Bounding H² instead of H: a compass model in a field on an open chain of three sites

Each site has a spin ½ with Pauli matrices X, Y, Z, and a string is a product of these. Enclose the lowest eigenvalue E₀ of
  (a) H = −2Z₁Z₂ − 2X₂X₃ − X₁ − X₂ − X₃
  (b) H = −X₁X₂ − 2Z₂Z₃ − 2Y₁ − Y₂ − 2Y₃
  (c) H = −X₁X₂ − Z₂Z₃ − Y₁ − Y₂ − Y₃

Bounds, including intermediate ones, are rounded outwards (lower ones down, upper ones up). Percentages come from the rounded numbers as printed.

(a) A sum Σ aP of mutually anticommuting strings squares to Σ a², so it is at least −√(Σ a²). Splitting the terms into such groups,
  −2Z₁Z₂ − 2X₂X₃ ≥ −√(4 + 4) = −2√2
  −X₁ − X₂ − X₃ ≥ −3 (term by term)
and E₀ ≥ −3 − 2√2 ≥ −5.8285.

In H², only commuting pairs leave cross terms:
  2(−2Z₁Z₂)(−X₃) = 4Z₁Z₂X₃
  2(−2X₂X₃)(−X₁) = 4X₁X₂X₃
  2(−2X₂X₃)(−X₂) = 4X₃
  2(−2X₂X₃)(−X₃) = 4X₂
  2(−X₁)(−X₂) = 2X₁X₂
  2(−X₁)(−X₃) = 2X₁X₃
  2(−X₂)(−X₃) = 2X₂X₃
So H² = 11 + 4Z₁Z₂X₃ + 4X₁X₂X₃ + 4X₃ + 4X₂ + 2X₁X₂ + 2X₁X₃ + 2X₂X₃.

Grouping again,
  4X₂ + 4Z₁Z₂X₃ ≤ √(16 + 16) = 4√2
  2X₁X₂ + 4X₃ + 2X₁X₃ + 2X₂X₃ + 4X₁X₂X₃ ≤ 14 (term by term)
Thus H² ≤ 25 + 4√2 and E₀ ≥ −5.5369.

For an upper bound, take these blocks side by side (unnormalized, with Z = 1 on ↑):
  5|↑↑⟩ + 3|↑↓⟩ + 3|↓↑⟩ + 5|↓↓⟩ on sites 1 and 2, with ⟨X₁⟩ = ⟨X₂⟩ = 15/17, ⟨Z₁Z₂⟩ = 8/17
  |↑⟩ + |↓⟩ on site 3, with ⟨X₃⟩ = 1
A term's mean is the product of its parts' means in the blocks. This gives ⟨H⟩ = −2·(8/17) − 2·(15/17) − 15/17 − 15/17 − 1 = −93/17 ≤ −5.4705.

Hence −5.5369 ≤ E₀ ≤ −5.4705, a gap of 1.2% of the trial energy's depth below the spectrum's mean (at 0). Numerically (uncertified) E₀ ≈ −5.4721, so the lower bound has 98% of the slack.

(b) Grouping the terms,
  −2Y₁ − X₁X₂ ≥ −√(4 + 1) = −√5
  −2Z₂Z₃ − 2Y₃ ≥ −√(4 + 4) = −2√2
  −Y₂ ≥ −1
and E₀ ≥ −1 − 2√2 − √5 ≥ −6.0645.

The cross terms are
  2(−X₁X₂)(−2Y₃) = 4X₁X₂Y₃
  2(−2Z₂Z₃)(−2Y₁) = 8Y₁Z₂Z₃
  2(−2Y₁)(−Y₂) = 4Y₁Y₂
  2(−2Y₁)(−2Y₃) = 8Y₁Y₃
  2(−Y₂)(−2Y₃) = 4Y₂Y₃
So H² = 14 + 4X₁X₂Y₃ + 8Y₁Z₂Z₃ + 4Y₁Y₂ + 8Y₁Y₃ + 4Y₂Y₃.

Grouping again,
  8Y₁Z₂Z₃ + 8Y₁Y₃ + 4X₁X₂Y₃ ≤ √(64 + 64 + 16) = 12
  4Y₁Y₂ + 4Y₂Y₃ ≤ 8 (term by term)
Thus H² ≤ 34 and E₀ ≥ −√34 ≥ −5.8310.

Squaring once more helps. B = H² − 14 has B² = 176 − 32Z₁Z₂Y₃ − 64Y₁X₂X₃ + 64Y₂Y₃ + 32Y₁Y₃ + 64Y₁Y₂, where
  64Y₁Y₂ − 64Y₁X₂X₃ ≤ √(4096 + 4096) = 64√2
  −32Z₁Z₂Y₃ + 64Y₂Y₃ ≤ √(1024 + 4096) = 32√5
  32Y₁Y₃ ≤ 32
so B ≤ 19.2371 and E₀ ≥ −5.7652.

For an upper bound, take the state:
  −4i|↑↑↑⟩ + 2|↑↑↓⟩ + 3|↑↓↑⟩ + 5i|↑↓↓⟩ + 5|↓↑↑⟩ + 3i|↓↑↓⟩ + 2i|↓↓↑⟩ − 4|↓↓↓⟩ on sites 1, 2 and 3, with ⟨Y₁⟩ = 26/27, ⟨Y₂⟩ = 22/27, ⟨Y₃⟩ = 23/27, ⟨X₁X₂⟩ = 7/27, ⟨Z₂Z₃⟩ = 14/27
This gives ⟨H⟩ = −7/27 − 2·(14/27) − 2·(26/27) − 22/27 − 2·(23/27) = −155/27 ≤ −5.7407.

Hence −5.7652 ≤ E₀ ≤ −5.7407, a gap of 0.43% of the trial energy's depth below the spectrum's mean (at 0). Numerically E₀ ≈ −5.7417, so the lower bound has 96% of the slack.

(c) Grouping the terms,
  −X₁X₂ − Y₂ − Z₂Z₃ ≥ −√(1 + 1 + 1) = −√3
  −Y₁ − Y₃ ≥ −2 (term by term)
and E₀ ≥ −2 − √3 ≥ −3.7321.

The cross terms are
  2(−X₁X₂)(−Y₃) = 2X₁X₂Y₃
  2(−Z₂Z₃)(−Y₁) = 2Y₁Z₂Z₃
  2(−Y₁)(−Y₂) = 2Y₁Y₂
  2(−Y₁)(−Y₃) = 2Y₁Y₃
  2(−Y₂)(−Y₃) = 2Y₂Y₃
So H² = 5 + 2X₁X₂Y₃ + 2Y₁Z₂Z₃ + 2Y₁Y₂ + 2Y₁Y₃ + 2Y₂Y₃.

Grouping again,
  2Y₁Z₂Z₃ + 2Y₁Y₃ + 2X₁X₂Y₃ ≤ √(4 + 4 + 4) = 2√3
  2Y₁Y₂ + 2Y₂Y₃ ≤ 4 (term by term)
Thus H² ≤ 9 + 2√3 and E₀ ≥ −3.5305.

Squaring once more helps. B = H² − 5 has B² = 20 − 8Z₁Z₂Y₃ − 8Y₁X₂X₃ + 8Y₂Y₃ + 8Y₁Y₃ + 8Y₁Y₂, where
  −8Y₁X₂X₃ + 8Y₁Y₃ − 8Z₁Z₂Y₃ ≤ √(64 + 64 + 64) = 8√3
  8Y₁Y₂ + 8Y₂Y₃ ≤ 16 (term by term)
so B ≤ 7.061 and E₀ ≥ −3.4729.

For an upper bound, take the state:
  −2i|↑↑↑⟩ + |↑↑↓⟩ + 2|↑↓↑⟩ + 3i|↑↓↓⟩ + 3|↓↑↑⟩ + 2i|↓↑↓⟩ + i|↓↓↑⟩ − 2|↓↓↓⟩ on sites 1, 2 and 3, with ⟨Y₁⟩ = ⟨Y₃⟩ = 8/9, ⟨Y₂⟩ = 7/9, ⟨X₁X₂⟩ = ⟨Z₂Z₃⟩ = 4/9
This gives ⟨H⟩ = −4/9 − 4/9 − 8/9 − 7/9 − 8/9 = −31/9 ≤ −3.4444.

Hence −3.4729 ≤ E₀ ≤ −3.4444, a gap of 0.83% of the trial energy's depth below the spectrum's mean (at 0). Numerically E₀ ≈ −3.4495, so the lower bound has 82% of the slack.